First stop band of a dielectric stack of four layers

An infinite stack of period 1 has thicknesses d = 0.1, 0.2, 0.5 and 0.2 and permittivities ε = 9, 3, 16 and 2.25. Let ν be the period over the vacuum wavelength, and λ = (2πν)². At normal incidence −(p u′)′ = λ w u, with p = 1 and w = ε. Bound the edges ν₁ and ν₂ of the first gap.

Bounds are rounded outwards (lower ones down, upper ones up). Percentages come from the printed numbers, and those after “at least” are rounded down.

The edges are the two lowest antiperiodic eigenvalues λⱼ = 1/xⱼ, and by Hadamard's theorem the period's transfer matrix has (2 + tr T)/4 = Π(1 − λxⱼ). A layer with r = d/p, m = wd and φ² = λrm multiplies (u, pu′) by [[cos φ, r sin φ/φ], [−λm sin φ/φ, cos φ]]. The running product T is a power series with exact rational coefficients, shown here cut short and rounded:

through layer | r | m | T₁₁ | T₁₂ | T₂₁ | T₂₂
1 | 0.1 | 0.9 | 1 − 0.045λ + 0.0003375λ² | 0.1 − 0.0015λ | −0.9λ + 0.0135λ² | 1 − 0.045λ + 0.0003375λ²
2 | 0.2 | 0.6 | 1 − 0.285λ + 0.0099375λ² | 0.3 − 0.0205λ | −1.5λ + 0.1065λ² | 1 − 0.165λ + 0.0057375λ²
3 | 0.5 | 8 | 1 − 3.035λ + 1.7999λ² | 0.8 − 1.0363λ | −9.5λ + 10.720λ² | 1 − 4.565λ + 2.7664λ²
4 | 0.2 | 0.45 | 1 − 4.98λ + 4.1092λ² | 1 − 1.9883λ | −9.95λ + 12.520λ² | 1 − 4.97λ + 3.4439λ²

The full, unrounded product has
(2 + tr T)/4 ≈ 1 − 2.4875 λ + 1.88829 λ² − 0.566759 λ³ + 0.0902324 λ⁴ − 0.00886143 λ⁵ + …

The xⱼ are the Green's operator's eigenvalues, all positive, and Newton's identities give its traces sₙ = Σ xⱼⁿ:
s₁ = Σr Σm/4 = 1×9.95/4 = 2.4875
s₂ ≈ 2.4875 s₁ − 1.88829 × 2 ≈ 2.41108
s₃ ≈ 2.4875 s₂ − 1.88829 s₁ + 0.566759 × 3 ≈ 3.00072
s₄ ≈ 2.4875 s₃ − 1.88829 s₂ + 0.566759 s₁ − 0.0902324 × 4 ≈ 3.96036
s₅ ≈ 2.4875 s₄ − 1.88829 s₃ + 0.566759 s₂ − 0.0902324 s₁ + 0.00886143 × 5 ≈ 5.37152

Since x₁ ≤ s₁, ν₁ ≥ 0.100 (Lyapunov, Krein). The ratio sₙ/sₙ₋₁ bounds x₁ from below, being a weighted mean of the xⱼ. Likewise the roots of (s₃ − xs₂)(s₅ − xs₄) = (s₄ − xs₃)² are Ritz values, and bound x₁ and x₂ from below. From these s₂ to s₅, x² − 1.9603x + 0.79713 ≈ 0, so x₁ ≥ 1.3845 and x₂ ≥ 0.575. Each leaves less of s₅ for the other: x₁⁵ + x₂⁵ ≤ s₅, with x₂ ≤ x₁, gives x₁ ≤ 1.3964 and x₂ ≤ 0.778. The exact traces confirm all four. Without rounding, in terms of ν = 1/(2π√x), and ending at other traces, against a true gap of about 0.06000 (uncertified, from the roots of 2 + tr T):

last trace | ν₁ | ν₂ | share of the gap proved
1 | ≥ 0.100 | ≥ 0.142 | none
2 | [0.127, 0.162] | ≥ 0.151 | none
3 | [0.132, 0.143] | ≥ 0.157 | 23.3%
4 | [0.1340, 0.1376] | [0.164, 0.321] | 44.0%
5 | [0.13468, 0.13526] | [0.180, 0.210] | 74.6%
6 | [0.134845, 0.134897] | [0.1912, 0.1971] | 93.8%
7 | [0.1348612, 0.1348654] | [0.1942, 0.1953] | 98.9%
8 | [0.1348625, 0.1348629] | [0.19475, 0.19493] | 99.8%
9 | [0.1348626, 0.1348628] | [0.194844, 0.194872] | 99.97%

Nine traces take 23 ms and forbid 0.1348628 < ν < 0.194844, a band 36% as wide as its central frequency. By their upper bounds, the two edges supply at least 55% and 26% of s₁, and 90% and 9.8% of s₃. The travel time is Σ√(rm) ≈ 0.300 + 0.346 + 2.00 + 0.300, so Bragg's condition gives ν ≈ 0.170, inside the gap.